A trapped atom with Weyl spin–orbit coupling

A spin-½ particle in three continuum dimensions has H = ½p² + ½r² + 0.75σ·p, with Pauli matrices σ and ħ = m = 1. Enclose E, the third level of total angular momentum J = 1/2.

Bounds, including intermediate ones, are rounded outwards (lower ones down, upper ones up). Relative gaps and percentages come from the printed numbers.

The oscillator states (n, ℓ) in this sector have ℓ = 0 or 1, and energy 2n + ℓ + 3/2. The term in σ·p joins (n, 0) to (n, 1), with the squared element 0.5625(n + 3/2), and (n, 1) to (n + 1, 0), with 0.5625(n + 1). The sector is a chain with energies aᵢ and bonds bᵢ from i to i + 1:
i | n, ℓ | aᵢ | bᵢ²
0 | 0, 0 | 1.5 | 0.84375
1 | 0, 1 | 2.5 | 0.5625
2 | 1, 0 | 3.5 | 45/32
3 | 1, 1 | 4.5 | 1.125
4 | 2, 0 | 5.5 | 63/32
5 | 2, 1 | 6.5 | 1.6875
6 | 3, 0 | 7.5 | 81/32
7 | 3, 1 | 8.5 | 2.25
8 | 4, 0 | 9.5 | 99/32
9 | 4, 1 | 10.5 | 2.8125
10 | 5, 0 | 11.5 | 3.65625
11 | 5, 1 | 12.5 | 3.375

Cutting the chain gives upper bounds. For lower bounds, Cauchy–Schwarz trades each bond b of the tail for shifts −w and −b²/w of its two sites. If the tail then stays above ε, there are at most as many levels below ε as negative pivots dᵢ = aᵢ − ε − bᵢ²/dᵢ₊₁.

Keep 5 sites, with w alternating between 0.71 and 0.48 from b₄ on. Site 5 becomes 6.5 − 0.48 − (63/32)/0.71 ≥ 3.247, and site 6 becomes 7.5 − 0.71 − 1.6875/0.48 ≥ 3.274. Every two sites these rise by 1.2 and 0.83. At ε = 3.231:
  d₄ = 2.269 − 0.71 ≈ 1.559
  d₃ = 1.269 − 1.125/1.559 ≈ 0.547384
  d₂ = 0.269 − (45/32)/0.547384 ≈ −2.30004
  d₁ = −0.731 + 0.5625/2.30004 ≈ −0.48644
  d₀ = −1.731 + 0.84375/0.48644 ≈ 0.0035
With two negative pivots, E ≥ 3.231. The plain cut at ε = 3.288 has
  d₄ = 2.212
  d₃ = 1.212 − 1.125/2.212 ≈ 0.7034
  d₂ = 0.212 − (45/32)/0.7034 ≈ −1.7872
  d₁ = −0.788 + 0.5625/1.7872 ≈ −0.47326
  d₀ = −1.788 + 0.84375/0.47326 ≈ −0.0052
With three negative pivots, E ≤ 3.288.

Keep 10 sites, with w alternating between 0.36 and 0.42 from b₉ on. Site 10 becomes 11.5 − 0.42 − 2.8125/0.36 ≥ 3.26750000, and site 11 becomes 12.5 − 0.36 − 3.65625/0.42 ≥ 3.43464285. Every two sites these rise by 0.44 and 0.66. At ε = 3.23268072:
  d₉ = 7.26731928 − 0.36 ≈ 6.90731928
  d₈ = 6.26731928 − (99/32)/6.90731928 ≈ 5.81942482564
  d₇ = 5.26731928 − 2.25/5.81942482564 ≈ 4.880683131684
  d₆ = 4.26731928 − (81/32)/4.880683131684 ≈ 3.748693109912
  d₅ = 3.26731928 − 1.6875/3.748693109912 ≈ 2.817162398516
  d₄ = 2.26731928 − (63/32)/2.817162398516 ≈ 1.56847777869
  d₃ = 1.26731928 − 1.125/1.56847777869 ≈ 0.5500633422
  d₂ = 0.26731928 − (45/32)/0.5500633422 ≈ −2.289204473
  d₁ = −0.73268072 + 0.5625/2.289204473 ≈ −0.4869621716
  d₀ = −1.73268072 + 0.84375/0.4869621716 ≈ 0.000000070
With two negative pivots, E ≥ 3.23268072. The plain cut at ε = 3.23268122 has
  d₉ = 7.26731878
  d₈ = 6.26731878 − (99/32)/7.2673188 ≈ 5.84161157
  d₇ = 5.26731878 − 2.25/5.84161157 ≈ 4.882151096
  d₆ = 4.26731878 − (81/32)/4.882151096 ≈ 3.7488485503
  d₅ = 3.26731878 − 1.6875/3.7488485503 ≈ 2.8171805636
  d₄ = 2.26731878 − (63/32)/2.8171805636 ≈ 1.5684817848
  d₃ = 1.26731878 − 1.125/1.5684817848 ≈ 0.5500646742
  d₂ = 0.26731878 − (45/32)/0.5500646742 ≈ −2.289198782
  d₁ = −0.73268122 + 0.5625/2.289198782 ≈ −0.4869620608
  d₀ = −1.73268122 + 0.84375/0.4869620608 ≈ −0.000000036
With three negative pivots, E ≤ 3.23268122.

In exact arithmetic, with gaps relative to the oscillator energy 1:
sites | first w | lower | upper | relative gap | seconds
3 | 1.5 | 2.6 | 4.0 | 1.4 | 0.03
4 | 0.78 | 3.21 | 3.42 | 0.21 | 0.04
5 | 0.71 | 3.231 | 3.288 | 0.057 | 0.04
6 | 0.46 | 3.2324 | 3.2424 | 0.010 | 0.04
8 | 0.39 | 3.23267 | 3.23280 | 1.3e-4 | 0.04
10 | 0.36 | 3.23268072 | 3.23268122 | 5.0e-7 | 0.03
12 | 0.35 | 3.2326807318 | 3.2326807330 | 1.2e-9 | 0.03

The eigenstate's weights on sites 0 to 9 are about 0.1289, 0.4588, 0.0492, 0.2289, 0.1047, 0.0260, 0.0031, 3.3e-4, 2.2e-5 and 1.4e-6 (uncertified). Second-order perturbation theory from site 2 gives 3.5 + 0.5625/1 − (45/32)/1 ≈ 2.656, which is below the best lower bound by 58% of 1.

The lowest level at four values of J:
J | without σ·p | lower | upper
1/2 | 1.5 | 0.88106 | 0.88107
3/2 | 2.5 | 1.63392 | 1.63393
5/2 | 3.5 | 2.42873 | 2.42874
7/2 | 4.5 | 3.24926 | 3.24927
Of these, J = 1/2 is the lowest.